Closed-form bounds for a benzenoid C₃₄H₂₀ hydrocarbon of eight rings in the Hubbard model

The molecule is C₃₄H₂₀, with the SMILES c1ccc2cc3c(cc2c1)c1ccccc1c1cc2ccc4ccc5ccccc5c4c2cc31. Its 34 carbons, numbered in that order, have one π orbital each, and the 41 bonds are 1–2–…–10, 11–12–…–34, 1–10, 4–9, 6–34, 7–11, 11–16, 17–34, 19–32, 22–31 and 25–30. The Hamiltonian is H = −t Σ hᵢⱼ + U Σ nᵢ↑nᵢ↓, where hᵢⱼ = Σσ (c†ᵢσ cⱼσ + h.c.) hops along a bond. Here t = 1 and U = 3, so energies are in units of t.

We bracket E₀, the lowest energy of this finite lattice model with 34 π electrons, from the bond graph and its spectrum. Working figures are rounded, while bounds come from interval arithmetic.

Bounds are rounded outwards (lower ones down, upper ones up), and working figures to the nearest. Gaps and percentages come from the printed bounds.

The graph is bipartite, with the 17 atoms 1, 3, 5, 7, 9, 12, 14, 16, 18, 20, 22, 24, 26, 28, 30, 32 and 34 on one sublattice and 17 on the other, so by Lieb's theorem the ground state has spin 0. Its adjacency matrix A has no zero eigenvalues, and the eigenvalues are ±x, where y = x² solves y¹⁷ − 41y¹⁶ + 758y¹⁵ − … − 2601 = 0. So x = 2.6019, 2.4553, 2.2248, 2.0795, 1.8383, 1.7114, 1.5018, 1.4350, 1.3321, 1.2311, 1.1825, 1.1117, 0.8857, 0.8192, 0.6527, 0.5067 and 0.4920. Dropping the repulsion gives E₀ ≥ −2Σx ≥ −48.124.

Langer and Mattis's bound splits H − 25.5 by spin, into two copies of Tσ + 0.75Σsᵢ(nᵢσ − ½), where Tσ is one spin's hopping and sᵢ = 2nᵢ,−σ − 1 = ±1 is conserved. With s the diagonal matrix of those signs, each is at least −½tr√(A² + 0.5625 − 0.75(As + sA)). Changing sign on one sublattice reverses only the last term, so by concavity it can be dropped:
E₀ ≥ 25.5 − tr√(A² + 0.5625) ≈ 25.5 − 2(2.7078 + 2.5673 + 2.3478 + 2.2106 + 1.9854 + 1.8685 + 1.6787 + 1.6192 + 1.5287 + 1.4416 + 1.4003 + 1.3410 + 1.1606 + 1.1107 + 0.9942 + 0.9051 + 0.8970) = −30.0290, and the certified bound is E₀ ≥ −30.030.

Counting closed walks avoids the eigenvalues. From tr A² = 82, Jensen's inequality gives E₀ ≥ 25.5 − 34√(41/17 + 0.5625) ≥ −33.137. The graph has 41 bonds, 62 two-bond paths, 95 three-bond paths, 14 three-armed stars and eight 6-cycles, so tr A⁴ = 2×41 + 4×62 = 330 and tr A⁶ = 2×41 + 12×62 + 6×95 + 12×14 + 12×8 = 1660. The Gauss rule with these moments of y = x² has nodes at the roots of 1124y² − 7345y + 6805, 1.1176 and 5.4171, with weights 23.7660 and 10.2340. It can only overestimate √(y + 0.5625), whose fourth derivative is negative, so E₀ ≥ −30.331, which recovers 90% of the 3.107 that Jensen lost.

For upper bounds, let the two spins fill the negative levels of −A with opposite staggered potentials ±Δ. At Δ = 0.8, with ω = √(x² + Δ²), each eigenvalue ±x contributes −x²/ω to the hopping energy and Δ/ω to the total staggered moment.

x | eigenvalues | ω | x²/ω | Δ/ω
2.6019 | 2 | 2.7221 | 2.4870 | 0.2939
2.4553 | 2 | 2.5823 | 2.3345 | 0.3098
2.2248 | 2 | 2.3643 | 2.0935 | 0.3384
2.0795 | 2 | 2.2281 | 1.9408 | 0.3591
1.8383 | 2 | 2.0048 | 1.6856 | 0.3990
1.7114 | 2 | 1.8892 | 1.5503 | 0.4235
1.5018 | 2 | 1.7016 | 1.3255 | 0.4701
1.4350 | 2 | 1.6429 | 1.2534 | 0.4869
1.3321 | 2 | 1.5539 | 1.1420 | 0.5148
1.2311 | 2 | 1.4682 | 1.0323 | 0.5449
1.1825 | 2 | 1.4277 | 0.9794 | 0.5603
1.1117 | 2 | 1.3696 | 0.9024 | 0.5841
0.8857 | 2 | 1.1935 | 0.6573 | 0.6703
0.8192 | 2 | 1.1450 | 0.5861 | 0.6987
0.6527 | 2 | 1.0325 | 0.4126 | 0.7748
0.5067 | 2 | 0.9470 | 0.2711 | 0.8448
0.4920 | 2 | 0.9392 | 0.2577 | 0.8518

The hopping energy is −41.8230, and the moment per atom is m = 0.53678. Each atom's double occupancy is (1 − mᵢ²)/4, and uneven moments only lower the total, so this spin-density wave's repulsion is at most 25.5(1 − m²) ≈ 18.1526, and E₀ ≤ −23.670. A self-consistent unrestricted determinant reaches −23.732, with |n↑ − n↓| = 0.62 (5, 8), 0.61 (18, 33), 0.60 (20, 21), 0.59 (3, 10, 23, 24, 26), 0.58 (12, 15, 29), 0.57 (1, 2, 27, 28), 0.56 (13, 14), 0.49 (31), 0.48 (6, 7, 17, 34), 0.47 (11, 16, 30, 32) and 0.46 (4, 9, 19, 22, 25) on the atoms in brackets.

The free determinant Φ can also be mixed with Σ(nᵢ↑ − ½)(nᵢ↓ − ½)Φ. Φ's bond orders pᵢⱼ = (sign A)ᵢⱼ run from 0.416 on 7–11 to 0.762 on 20–21. Before rounding, they have Σp⁴ = 5.696 over all pairs and Σp³ = 8.864 over bonds. By Wick's theorem the new state has norm² v = (34 + 2×5.696)/16 = 2.837, and lies (48.123 + 2×8.864)/(4v) = 5.803 above Φ. This two-state mixture has about −22.623 + 2.9015 − √(2.9015² + 9v), and gives E₀ ≤ −25.548.

A product of singlets puts the six-electron ground state on the hexagons {1, 2, 3, 4, 9, 10}, {11, 12, 13, 14, 15, 16}, {17, 18, 19, 32, 33, 34} and {22, 23, 24, 25, 30, 31} (at most −4.4333 each) and the two-electron one on 5–6, 7–8, 20–21, 26–27 and 28–29 (1.5 − √6.25 = −1.0000 each). The other 12 bonds average to zero, so E₀ ≤ −22.733.

With the two-state mixture, −30.030 ≤ E₀ ≤ −25.548, a gap of 18% of that state's binding energy from separate atoms. The ground state is also a trial state at any other U′, with energy E₀ + (U′ − 3)D, where D = Σ⟨nᵢ↑nᵢ↓⟩. Langer and Mattis's bound is −44.113 at U′ = 0.5 and −17.969 at U′ = 7.5, so (−17.969 + 25.548)/4.5 ≤ D ≤ (−25.548 + 44.113)/2.5. The mean double occupancy D/34 therefore lies between 0.049 and 0.219.